Frustrating spins 1/2 on a polyhedron of 10 triangles and 1 quadrilateral

All 8 sites have spin s = 1/2. H = Σ J Sᵢ·Sⱼ over 17 bonds:
J = 1 on 1–2, 2–3, 2–7, 3–4, 3–5, 3–8, 4–7, 6–7, 7–8
J = x on 1–3, 1–7, 2–8, 4–5, 4–6, 5–6, 5–8, 6–8
As x rises from 0, bound the first point x* at which the ground state's total spin changes.

Bounds are rounded outwards (lower ones down, upper ones up), and the intercepts and slopes of the states' lines are rounded up. Percentages come from the printed bounds.

Write H = A + xB. For x ≤ 0, Lieb–Mattis applies to the sublattices {1,3,7} and {2,4,5,6,8}, of spins 3×1/2 = 3/2 and 5×1/2 = 5/2, so S = 1. Let E be the lowest energy with S = 1, and F that of the other 4 sectors. Certified diagonalization (<0.1 s) gives, at x = 0:
S | multiplets | energy ≥ | slope ⟨B⟩ ≤
0 | 14 | −3.132 | −0.184
1 | 28 | −3.464 | 1.714
2 | 20 | −2.811 | 1.317
3 | 7 | −0.723 | 1.703
4 | 1 | 2.249 | 2.001

Split B into solvable pieces, with S(…) summing spins:
  S₈·S(2,5,6) ≥ −(1/2)×(3/2 + 1) = −1.25
  S₁·S(3,7) ≥ −(1/2)×(1 + 1) = −1
  0.5 S(4,5,6)² ≥ 0.5×(1/2)×(3/2) = 0.375
Subtract the squares' s(s+1) terms, 1.5×0.75 = 1.125. So B ≥ −1.25 − 1 + 0.375 − 1.125 = −3. By Weyl, F ≥ −3.132 − 3x while E's state at x = 0 gives E ≤ −3.463 + 1.714x, so x* ≥ 0.331/4.714 ≥ 0.0702.

E and F are concave, so they lie above their chords and below their states' lines ⟨A⟩ + x⟨B⟩. The spin holds while one of E's lines is under F's chords, and has changed once one of F's lines is under E's chords. A coarse scan first finds the spin changed at x = 0.5, so start there.
x = 0.5: E ≥ −2.835 with line −2.452 − 0.764x, and F ≥ −3.306 (S = 0) with line −2.991 − 0.628x.
  −3.463 + 1.714x minus F's chord is −0.331 at 0 and 0.7 at 0.5, so x* ≥ 0.5×0.331/1.031 ≥ 0.160.
  S = 0's line from x = 0, −3.131 − 0.184x, minus E's chord is 0.333 at 0 and −0.388 at 0.5, so x* ≤ 0.5×0.333/0.721 ≤ 0.231.
x = 0.2: E ≥ −3.136 with line −3.445 + 1.552x, and F ≥ −3.178 (S = 0) with line −3.12 − 0.282x.
  −3.445 + 1.552x minus F's chord is −0.313 at 0 and 0.0434 at 0.2, so x* ≥ 0.2×0.313/0.3564 ≥ 0.1756.
  −3.12 − 0.282x minus E's chord is 0.344 at 0 and −0.0404 at 0.2, so x* ≤ 0.2×0.344/0.3844 ≤ 0.1790.
x = 0.177: E ≥ −3.1711 with line −3.4501 + 1.5768x, and F ≥ −3.171 (S = 0) with line −3.1235 − 0.2679x.
  [0, 0.177] is safe: at worst, at 0.177, −3.171006 < −3.171000.
  −3.4501 + 1.5768x minus F's chord is −0.0000064 at 0.177 and 0.04326 at 0.2, so x* ≥ 0.177 + 0.023×0.0000064/0.0432664 ≥ 0.1770.
  −3.1235 − 0.2679x minus E's chord is 0.0001817 at 0.177 and −0.04108 at 0.2, so x* ≤ 0.177 + 0.023×0.0001817/0.0412617 ≤ 0.1772.

So 0.1770 ≤ x* ≤ 0.1772. The width is 0.11% of the lower end, and Weyl's bound reached 40% of that end. To first order in x, S = 0 would cross at (−3.132 + 3.464)/(1.714 + 0.184) ≈ 0.175. Classical spins start to cant near 0.184. Further diagonalization finds a ground state with S = 0 at x = 0.178, 0.5, 1, 1.5, 2, 3, 5 and 10.